Weighted Anderson clusters for a spin-(1, ½, 3/2, ½, ½) Heisenberg strip with five sites, two squares and one pendant spin per cell

Each cell n ∈ ℤ has spins aₙ, bₙ, cₙ, dₙ and fₙ of lengths 1, ½, 3/2, ½ and ½ (ħ = 1), and

H = Σₙ [aₙ·bₙ + aₙ·cₙ + aₙ·dₙ + 2 (cₙ·fₙ + dₙ·fₙ) + cₙ·aₙ₊₁ + fₙ·cₙ₊₁].

Bound the ground-state energy per cell, e, by sharing each coupling among its copies in a finite cluster, equally and then optimally.

Gaps and percentage ranges come from the printed, rounded bounds, and the ranges are rounded outwards (lower ends down, upper ends up).

If the translates of K add up to H, then e is at least K's lowest level. All bounds are verified and rounded outwards. On the consecutive sites c₁, d₁, f₁, a₂, b₂, c₂, d₂ (written c₁…d₂), equal shares give

K = a₂·b₂ + a₂·c₂ + a₂·d₂ + 2 (c₁·f₁ + d₁·f₁) + c₁·a₂ + f₁·c₂.

The lowest sectors of K begin at −5.628 for total spin 0 (14 multiplets), −6.776 for 1 (35), −7.750 for 2 (40) and −8.569 for 3 (31). So e ≥ −8.569.

On c₁…f₂, equal shares give

K = a₂·b₂ + a₂·c₂ + a₂·d₂ + c₁·f₁ + c₂·f₂ + c₁·a₂ + d₁·f₁ + d₂·f₂ + f₁·c₂.

The lowest sectors of K begin at −7.158 for total spin ½ (49 multiplets), −8.145 for 3/2 (75), −8.610 for 5/2 (71) and −6.481 for 7/2 (48). So e ≥ −8.610.

The lowest multiplet has ⟨c₁·f₁⟩ = −0.97 and ⟨c₂·f₂⟩ = −1.08; ⟨d₁·f₁⟩ = −0.32 and ⟨d₂·f₂⟩ = −0.38. To first order, moving part of a positive coupling to a copy with a higher mean raises the level. Optimizing and rounding gives

K = a₂·b₂ + a₂·c₂ + a₂·d₂ + 1.75 c₁·f₁ + 0.25 c₂·f₂ + c₁·a₂ + 1.75 d₁·f₁ + 0.25 d₂·f₂ + f₁·c₂.

The lowest sectors of K begin at −6.766 for total spin ½, −7.785 for 3/2, −8.547 for 5/2 and −7.995 for 7/2. So e ≥ −8.547.

Matrix-product states of bond dimension χ give e ≤ −7.862 (χ = 2), −8.218 (χ = 4), −8.305 (χ = 8) and −8.315 (χ = 16 to 48). For 9 of the 16 clusters tried, picked by their results, the table has the lower bound with equal shares, that level's total spin, and the bound with optimized shares. A gap is the distance to −8.315 as a fraction of |e| ≈ 8.315.

cluster | spins | states | equal shares | total spin | gap | optimized | gap | time
c₁…d₂ | 7 | 768 | −8.569 | 3 | 3.1% | −8.569 | 3.1% | 0.02 s
d₁…a₃ | 8 | 1152 | −9.430 | 0 | 13% | −9.309 | 12% | 0.05 s
f₁…b₃ | 8 | 1152 | −9.313 | 0 | 12% | −9.301 | 12% | 0.05 s
b₁…d₂ | 8 | 1536 | −8.569 | degenerate | 3.1% | −8.569 | 3.1% | 0.02 s
c₁…f₂ | 8 | 1536 | −8.610 | 5/2 | 3.5% | −8.547 | 2.8% | 0.07 s
a₁…c₂ | 8 | 2304 | −8.798 | 2 | 5.8% | −8.786 | 5.7% | 0.07 s
c₁…a₃ | 9 | 4608 | −8.669 | 3/2 | 4.3% | −8.544 | 2.8% | 0.2 s
a₁…f₂ | 10 | 9216 | −8.753 | 2 | 5.3% | −8.536 | 2.7% | 0.3 s
b₁…b₃ | 11 | 18432 | −8.684 | degenerate | 4.4% | −8.538 | 2.7% | 0.9 s

So −8.536 ≤ e ≤ −8.315. The lower bound comes from the row a₁…f₂, whose shares are listed below. The cluster d₁…a₃, which cuts a₁·d₁, c₁·f₁, c₁·a₂ on the left and a₃·b₃, a₃·c₃, a₃·d₃, f₂·c₃ on the right, leaves an optimized gap of 0.994, which is 4.3 times the 0.232 of c₁…f₂, which cuts a₁·c₁, a₁·d₁, f₀·c₁ on the left and c₂·a₃, f₂·c₃ on the right.

On a₁…f₂, the rounded shares below, listed from left to right, prove e ≥ −8.536. At the optimum, some state of the lowest level gives all copies of a term one mean. The means are uncertified.

term | copies' means at equal shares | new shares | common mean at the optimum | trial state
aₙ·bₙ | −0.77, −0.55 | 0.07, 0.93 | −0.633 | −0.665
aₙ·cₙ | −1.83, −1.68 | 0.15, 0.85 | −1.827 | −1.772
aₙ·dₙ | −0.72, −0.55 | 0.06, 0.94 | −0.628 | −0.632
cₙ·fₙ | −0.92, −1.09 | 1.75, 0.25 | −1.023 | −1.023
cₙ·aₙ₊₁ | −2.04 | 1 | −1.864 | −1.729
dₙ·fₙ | −0.31, −0.39 | 1.76, 0.24 | −0.357 | −0.365
fₙ·cₙ₊₁ | −0.96 | 1 | −0.824 | −0.740

The classical energy is −6.75, so fluctuations deepen it by 23.1 to 26.5%. Linear spin-wave theory gives −8.2405, above [−8.536, −8.315].

With coupling J on aₙ·bₙ, aₙ·cₙ, aₙ·dₙ, cₙ·aₙ₊₁ and fₙ·cₙ₊₁, the cluster c₁…f₂ has these rounded best shares. The upper bounds use χ ≤ 16.

J | equal-share bound | shares of cₙ·fₙ | dₙ·fₙ | e ≥ | e ≤
0.25 | −4.330 | 1.5, 0.5 | 1.5, 0.5 | −4.322 | −4.271
0.5 | −5.723 | 1.5, 0.5 | 1.5, 0.5 | −5.700 | −5.589
1.5 | −11.569 | 1.75, 0.25 | 1.75, 0.25 | −11.467 | −11.116
2 | −14.564 | 1.75, 0.25 | 2, 0 | −14.431 | −13.964